Bound states of a tree with ten attractive vertices and one lead

The wires are CD, DE, EG, FI, GH, HK, IJ, LN of length 1; AB, BC, EF, IL, JM of length 2. A half-infinite lead starts at A. A continuous ψ has the energy ∫ψ′² + Σαψ(vertex)², with α = −3 at A, B, F, H, J and L; α = −2 at C, E, I and M; α = 0 at K and N; α = 2 at D and G. Count the levels λ = −κ² below the continuum, and bound them.

Bounds on λ and κ are rounded outwards (lower ones down, upper ones up), and for the supersolution κ coth κℓ is rounded down and κ/sinh κℓ up. Percentages and factors come from the printed bounds, and are rounded up.

For given vertex values, named after the vertices, the least energy is approached with ψ linear on the wires and nearly constant on the leads:

−5A²/2 − 2B² − C²/2 + 4D² + E²/2 − 3F²/2 + 4G² − H² + I²/2 − 3J²/2 + K² − 3L²/2 − 3M²/2 + N² − AB − BC − 2CD − 2DE − EF − 2EG − 2FI − 2GH − 2HK − 2IJ − IL − JM − 2LN
= −(5/2)(A + B/5)² − (19/10)(B + 5C/19)² − (7/19)(C + 19D/7)² + (47/7)(D − 7E/47)² + (K − H)² − 2(H + G/2)² + (9/2)(G − 2E/9)² + (109/846)(E − 423F/109)² − (375/109)(F + 109I/375)² − (3/2)(M + J/3)² − (4/3)(J + 3I/4)² + (2311/1500)(I − 750L/2311)² − (7683/4622)(L + 4622N/7683)² + (12305/7683)N².

With eight negative squares, there are exactly eight negative levels.

Cutting every wire at its midpoint lowers all levels, and forcing ψ = 0 at a vertex's neighbours raises the lowest. Either way, each attractive vertex is left at the centre of a star, whose κ solves one equation.

vertex | cut star | pinned star
A | κ[1 + tanh(κ)] = 3, κ ≤ 1.566 | κ[1 + coth(2κ)] = 3, κ ≥ 1.49
B | κ[2 tanh(κ)] = 3, κ ≤ 1.622 | κ[2 coth(2κ)] = 3, κ ≥ 1.49
C | κ[tanh(κ/2) + tanh(κ)] = 2, κ ≤ 1.362 | κ[coth(κ) + coth(2κ)] = 2, κ ≥ 0.742
E, I | κ[2 tanh(κ/2) + tanh(κ)] = 2, κ ≤ 1.107 | unbound: Σ1/ℓ = 5/2 ≥ 2
F, J, L | κ[tanh(κ/2) + tanh(κ)] = 3, κ ≤ 1.803 | κ[coth(κ) + coth(2κ)] = 3, κ ≥ 1.4
H | κ[2 tanh(κ/2)] = 3, κ ≤ 1.981 | κ[2 coth(κ)] = 3, κ ≥ 1.28
M | κ[tanh(κ)] = 2, κ ≤ 2.066 | κ[coth(2κ)] = 2, κ ≥ 1.99

So −4.27 ≤ λ₁ ≤ −3.96.

For given vertex values, the least energy plus κ²∫ψ² is a quadratic form. Its matrix Q has the diagonal α + κ×(leads) + Σκ coth κℓ and the off-diagonals −κ/sinh κℓ. At κ = 2.01, (κ coth κℓ, κ/sinh κℓ) is (2.083, 0.549) for ℓ = 1; (2.011, 0.073) for ℓ = 2. Rounded down and applied to (1, 1, 1, 1, 1, 1, 1, 1, 1, 2, 1, 1, 20, 1), Q gives

A: 1.021×1 − 0.073×1 = 0.948
B: 1.022×1 − 0.073×(1 + 1) = 0.876
C: 2.094×1 − 0.073×1 − 0.549×1 = 1.472
D: 6.166×1 − 0.549×(1 + 1) = 5.068
E: 4.177×1 − 0.549×(1 + 1) − 0.073×1 = 3.006
F: 1.094×1 − 0.073×1 − 0.549×1 = 0.472
G: 6.166×1 − 0.549×(1 + 1) = 5.068
H: 1.166×1 − 0.549×(1 + 1) = 0.068
I: 4.177×1 − 0.549×(1 + 2) − 0.073×1 = 2.457
J: 1.094×2 − 0.549×1 − 0.073×20 = 0.179
K: 2.083×1 − 0.549×1 = 1.534
L: 1.094×1 − 0.073×1 − 0.549×1 = 0.472
M: 0.011×20 − 0.073×2 = 0.074
N: 2.083×1 − 0.549×1 = 1.534

Such a positive vector with no negative row (a supersolution) makes Q positive semidefinite, so λ₁ ≥ −4.0401. In general Q has one negative pivot for each level below −κ². Take the pivots from A to N.

At κ = 2.004 they are 1.01, 1.01, 2.08, 6.01, 4.11, 1.08, 6.08, 1.11, 3.88, 1.01, 1.80, 1.08, 4.5×10⁻⁵, 1.80, and at 2.003 the negative one is M's −0.00098, so −4.0161 ≤ λ₁ ≤ −4.0120.
At κ = 1.589 they are 0.184, 0.093, 1.13, 5.05, 2.96, 0.316, 5.30, 0.368, 1.60, 0.035, 0.480, 0.219, −1.13, 0.031, and at 1.588 the negative ones are M's −1.3 and N's −0.0040, so −2.5250 ≤ λ₂ ≤ −2.5217.
At κ = 1.568 they are 0.142, 0.017, 0.156, 2.43, 2.80, 0.278, 5.25, 0.332, 1.31, −0.072, 0.305, 0.340, −0.221, 0.670, and at 1.567 the negative ones are C's −0.23, J's −0.077 and M's −0.23, so −2.4587 ≤ λ₃ ≤ −2.4554.
At κ = 1.549 they are 0.104, −0.078, 1.50, 5.07, 2.85, 0.244, 5.22, 0.300, 0.996, −0.226, 0.112, 0.272, −0.372, 0.012, and at 1.548 the negative ones are B's −0.084, J's −0.24, M's −0.38 and N's −0.0092, so −2.3995 ≤ λ₄ ≤ −2.3963.
At κ = 1.54 they are 0.087, −0.140, 1.38, 5.03, 2.83, 0.228, 5.20, 0.285, 0.817, −0.351, 0.0066, 0.249, −0.424, −0.204, and at 1.539 the negative ones are B's −0.15, J's −0.37, K's −0.0057, M's −0.39 and N's −0.16, so −2.3716 ≤ λ₅ ≤ −2.3685.
At κ = 1.417 they are −0.156, 0.033, 0.162, 1.91, 2.34, 0.0088, 4.65, 0.073, −67.9, 0.029, −5.18, 0.021, −1.52, −23.5, and at 1.416 the negative ones are A's −0.16, D's −5.9, I's −66, K's −5.2, M's −1.6 and N's −26, so −2.0079 ≤ λ₆ ≤ −2.0050.
At κ = 1.393 they are −0.203, −0.046, 1.62, 4.82, 2.44, −0.032, 5.01, 0.044, 18.3, −0.050, −11.0, −0.021, 0.041, 10.8, and at 1.392 the negative ones are A's −0.21, B's −0.049, F's −0.034, J's −0.053, K's −12, L's −0.023 and N's −149, so −1.9405 ≤ λ₇ ≤ −1.9376.
At κ = 0.833 they are −1.27, −1.13, 0.211, 0.655, 0.120, −1.77, 1.13, −1.26, 1.21, −1.55, 1.63, −0.941, −1.04, 2.07, and at 0.832 the negative ones are A's −1.3, B's −1.1, F's −2.5, H's −4.7, J's −6.4, K's −0.43, L's −0.55 and M's −0.45, so −0.6939 ≤ λ₈ ≤ −0.6922.

Against those upper bounds, κ² of the deepest cut stars overstates the binding energies by at most 6.4%, 56%, 33%, 36%, 38%, 32%, 27% and a factor of 2.7, and the supersolution, with κ set just above the numerical ground state's, overstates the first by at most 0.71%.